Densest packings on the bcc lattice that avoid given separations

The infinite bcc lattice consists of the integer points (x, y, z) with all three coordinates even or all odd, with metric R² = x² + y² + z². Each site has an occupation n = 0 or 1. Pairs fall into symmetry classes, and no two particles may form a pair of an excluded class.

class | R² | example | pairs per site
2 | 4 | (0,0,0) to (2,0,0) | 3
3 | 8 | (0,0,0) to (2,2,0) | 6
6 | 16 | (0,0,0) to (4,0,0) | 3
8 | 20 | (0,0,0) to (4,2,0) | 12

Bound the greatest density θ of this hard-core gas, over all configurations, when the excluded classes are {2}, {2, 3, 6} or {2, 3, 6, 8}.

An inequality that holds in every state of a small cluster can be averaged over all the cluster's symmetry images. That makes it a linear constraint on θ = ⟨n⟩ in any configuration, periodic or not. Below, a, b, c, … are the values on a cluster's sites, in order, and brackets give the classes of their pairs.

Excluding {2}.
On the pair a (0,0,0), b (2,0,0) [excluded], ⟨(1−a)(1−b)⟩ = 1 − 2θ ≥ 0. Hence θ ≤ 1/2.
With particles only where x + y + z ≡ 0, 1 mod 4 (4-site cell, B32 order), θ = 1/2 is attained.

Excluding {2, 3, 6}.
On the right triangle a (0,0,0), b (2,0,0), c (0,2,0) [all pairs excluded], only one particle fits, so 1 − 3θ ≥ 0. Hence θ ≤ 1/3.
On the centred octahedron a (0,0,−2), b (0,−2,0), c (−2,0,0), d (0,0,0), e (2,0,0), f (0,2,0), g (0,0,2) [all pairs excluded], only one particle fits, so 1 − 7θ ≥ 0. Hence θ ≤ 1/7.
With particles only where 3x − y − 2z ≡ 0 mod 7 (7-site cell, space group R-3), θ = 1/7 is attained.

Excluding {2, 3, 6, 8}.
On a (0,0,−2), b (2,0,−2), c (0,−2,0), d (−2,0,0), e (0,0,0), f (2,0,0), g (4,0,0), k (0,2,0), l (2,2,0), m (0,−2,2), o (0,0,2), p (0,2,2), add these lines, whose means follow the arrows:
  −(a + c + e + f + g + k + o + p) → −8θ
  fp − dm → 0, in a further class 5, with R² = 12
  gm + gp − (bm + lm) → 0, in a further class 9, with R² = 24
Over 29 allowed states the least sum is −1, so 1 − 8θ ≥ 0. Hence θ ≤ 1/8.
With particles only at (0,0,0), (3,3,1), (−2,2,2), (1,1,3), with periods (4,4,0), (4,0,4), (0,4,4) (32-site cell, space group R-3m), θ = 1/8 is attained.

excluded classes | sites in the largest cluster that the bound uses | upper bound | packing's density | gap relative to that density
{2} | 2 | 1/2 | 1/2 | 0
{2, 3, 6} | 7 | 1/7 | 1/7 | 0
{2, 3, 6, 8} | 12 | 1/8 | 1/8 | 0